Extinction rate of an epidemic with temporary immunity

Each site of an infinite chain is empty (0) or holds a particle (infected, I, or recovered and immune, R). Strings of adjacent sites change as follows:
I → R at rate 1
R → 0 at rate 1
I0 → II and 0I → II at rate 0.75 each
I → 0 at rate 1.5
R → I at rate 1.5
Bound the gap α above the empty state: the supremum of the rates at which the mean particle number decays exponentially from every finite start.

Bounds are rounded outwards (lower ones down, upper ones up). Percentages come from the printed bounds.

Let [w] count the occurrences of a pattern w, with * for any site, and let a prime denote the expected rate of change. Empty sites can be eliminated, as in [I0] = [I] − [II] − [IR]. Then
[I]′ = −[I] + 1.5[R] − 1.5[II] − 0.75[IR] − 0.75[RI]
[R]′ = [I] − 2.5[R]
[II]′ = 1.5[I] − 6.5[II] + 0.75[IR] + 0.75[RI] + 1.5[I*I] − 1.5[III] − 1.5[IRI]
[IR]′ = [II] − 5[IR] + 1.5[RR] + 0.75[I*R] − 0.75[IIR] − 0.75[IRR]
[RI]′ = [II] − 5[RI] + 1.5[RR] + 0.75[R*I] − 0.75[RII] − 0.75[RRI]
[RR]′ = [IR] + [RI] − 5[RR]

Lower bounds. These equations need not close. It is enough to find a combination F, at least a multiple of the particle number, with F′ ≤ −γF in every finite configuration; then α ≥ γ.
- F = 10[I] + 7[R] has F′ = −3[I] − 2.5[R] − 15[II] − 7.5[IR] − 7.5[RI]. On the configurations I, R, II, IR, RI, RR, −F′/F is 0.30, 0.36, 1.05, 0.76, 0.76, 0.36. In general −F′ − 0.3F = 0.4[R] + 15[II] + 7.5[IR] + 7.5[RI] ≥ 0, so α ≥ 0.3.
- F = 12[I] + 10[R] − 4[II] − 3[IR] − 3[RI] − 2[RR] = 8[I] + 8[R] + 3[0I] + 2[0R] + [I0] has F′ = −8[I] − 7[R] + 2[II] + [IR] + [RI] + [RR] − 6[I*I] − 2.25[I*R] + 6[III] + 2.25[IIR] + 6[IRI] + 2.25[IRR] − 2.25[R*I] + 2.25[RII] + 2.25[RRI]. On the configurations I, R, II, IR, RI, RR, −F′/F is 0.67, 0.70, 0.70, 0.74, 0.74, 0.72. In general −F′ − 0.66F = 0.08[I] + 0.4[R] + 0.64[II] + 0.98[IR] + 0.98[RI] + 0.32[RR] + 6[I0I] + 2.25[I0R] + 2.25[R0I] ≥ 0, so α ≥ 0.66.

Upper bounds. Ending the process once its particles span more than 2 sites only speeds the decay. The shapes I, R, II, IR, RI, RR then have the generator G = [[−4,1,1.5,0,0,0], [1.5,−2.5,0,0,0,0], [3,0,−6.5,1,1,0], [1,1.5,1.5,−5.75,0,1], [1,1.5,1.5,0,−5.75,1], [0,2,0,1.5,1.5,−5]]. The vector f = (17, 20, 18, 22, 22, 28) has −Gf = (21, 24.5, 22, 24.5, 24.5, 34) ≤ 1.24f, so α ≤ 1.24. Widths 1, 2, 3, 5, 7 with f optimized give 1.82, 1.22, 0.937, 0.764, 0.7279 (the last in 2 s).

An F with F′ ≥ −γF likewise gives α ≤ γ. Linear programs over the patterns up to each length, verified in integers, give:
length | α ≥ | α ≤ | seconds
1 | 0.313 | 1.28 | 0.2
2 | 0.700 | 0.889 | 0.2
3 | 0.715 | 0.786 | 0.2
4 | 0.7179 | 0.747 | 0.6
5 | 0.7182 | 0.731 | 7

So 0.7182 ≤ α ≤ 0.7279, a width of 1.3% of the upper bound. Counts of single sites reach 43% of the upper bound.